Bound states of a network with seven attractive vertices and four leads

The wires are AB, BC, CE, CF, FG, GI, GJ, KN of length 1; AD, DM, FH, HK, IL, JM of length 2. Half-infinite leads start at H, I, K and L. A continuous ψ has the energy ∫ψ′² + Σαψ(vertex)², with α = −1 at A, B and J; α = −1/2 at C, D, E and M; α = 0 at F, G, H, I and K; α = 1 at N; α = 3 at L. Count the levels λ = −κ² below the continuum, and bound them.

Bounds on λ and κ are rounded outwards (lower ones down, upper ones up), and for the supersolution κ coth κℓ is rounded down and κ/sinh κℓ up. Percentages and factors come from the printed bounds, and are rounded up.

For given vertex values, named after the vertices, the least energy is approached with ψ linear on the wires and nearly constant on the leads:

A²/2 + B² + 5C²/2 + D²/2 + E²/2 + 5F²/2 + 3G² + H² + 3I²/2 + J²/2 + 3K²/2 + 7L²/2 + M²/2 + 2N² − 2AB − AD − 2BC − 2CE − 2CF − DM − 2FG − FH − 2GI − 2GJ − HK − IL − JM − 2KN
= (1/2)(E − 2C)² + (7/2)(L − I/7)² + (10/7)(I − 7G/10)² + 2(N − K/2)² + (K − H/2)² + (3/4)(H − 2F/3)² + (1/2)(A − 2B − D)² − (B + C + D)² + (3/2)(C + 2D/3 − 2F/3)² + (1/3)(D + 2F − 3M/2)² + (1/6)(F − 6G + 6M)² − (37/10)(G + 10J/37 − 60M/37)² + (57/74)(J − 157M/57)² − (539/228)M².

With three negative squares, there are exactly three negative levels.

Cutting every wire at its midpoint lowers all levels, and forcing ψ = 0 at a vertex's neighbours raises the lowest. Either way, each attractive vertex is left at the centre of a star, whose κ solves one equation.

vertex | cut star | pinned star
A, J | κ[tanh(κ/2) + tanh(κ)] = 1, κ ≤ 0.888 | unbound: Σ1/ℓ = 3/2 ≥ 1
B | κ[2 tanh(κ/2)] = 1, κ ≤ 1.044 | unbound: Σ1/ℓ = 2 ≥ 1
C | κ[3 tanh(κ/2)] = 1/2, κ ≤ 0.586 | unbound: Σ1/ℓ = 3 ≥ 1/2
D, M | κ[2 tanh(κ)] = 1/2, κ ≤ 0.522 | unbound: Σ1/ℓ = 1 ≥ 1/2
E | κ[tanh(κ/2)] = 1/2, κ ≤ 1.044 | unbound: Σ1/ℓ = 1 ≥ 1/2

So λ₁ ≥ −1.09. No pinned star binds, though the network does.

For given vertex values, the least energy plus κ²∫ψ² is a quadratic form. Its matrix Q has the diagonal α + κ×(leads) + Σκ coth κℓ and the off-diagonals −κ/sinh κℓ. At κ = 0.79, (κ coth κℓ, κ/sinh κℓ) is (1.199, 0.904) for ℓ = 1; (0.860, 0.340) for ℓ = 2. Rounded down and applied to (48, 50, 29, 16, 38, 10, 5, 2, 2, 7, 1, 1, 7, 1), Q gives

A: 1.059×48 − 0.904×50 − 0.340×16 = 0.192
B: 1.398×50 − 0.904×(48 + 29) = 0.292
C: 3.097×29 − 0.904×(50 + 38 + 10) = 1.221
D: 1.220×16 − 0.340×(48 + 7) = 0.82
E: 0.699×38 − 0.904×29 = 0.346
F: 3.258×10 − 0.904×(29 + 5) − 0.340×2 = 1.164
G: 3.597×5 − 0.904×(10 + 2 + 7) = 0.809
H: 2.510×2 − 0.340×(10 + 1) = 1.28
I: 2.849×2 − 0.904×5 − 0.340×1 = 0.838
J: 1.059×7 − 0.904×5 − 0.340×7 = 0.513
K: 2.849×1 − 0.340×2 − 0.904×1 = 1.265
L: 4.650×1 − 0.340×2 = 3.97
M: 1.220×7 − 0.340×(16 + 7) = 0.72
N: 2.199×1 − 0.904×1 = 1.295

Such a positive vector with no negative row (a supersolution) makes Q positive semidefinite, so λ₁ ≥ −0.6241. In general Q has one negative pivot for each level below −κ². Take the pivots from A to N.

At κ = 0.779 they are 1.05, 0.605, 1.73, 0.829, 0.154, 0.810, 2.57, 2.28, 2.50, 0.676, 2.77, 4.58, 0.176, 1.90, and at 0.778 the negative one is M's −0.090, so −0.6069 ≤ λ₁ ≤ −0.6052.
At κ = 0.459 they are 0.702, −0.189, 7.64, 1.17, 0.319, 2.33, 2.81, 1.63, 1.83, 0.306, 2.04, 3.97, 0.0043, 1.61, and at 0.458 the negative ones are B's −0.19 and M's −9.1×10⁻⁵, so −0.21069 ≤ λ₂ ≤ −0.20976.
At κ = 0.224 they are 0.550, −0.756, 3.85, 0.807, 0.154, 1.35, 2.32, 1.06, 1.33, −0.046, 1.74, 4.10, 0.078, 0.574, and at 0.223 the negative ones are B's −0.76, J's −0.048 and N's −0.71, so −0.05018 ≤ λ₃ ≤ −0.04972.

Against those upper bounds, κ² of the deepest cut stars overstates the binding energies by at most 81%, a factor of 5.2 and a factor of 16, and the supersolution, with κ set just above the numerical ground state's, overstates the first by at most 3.2%.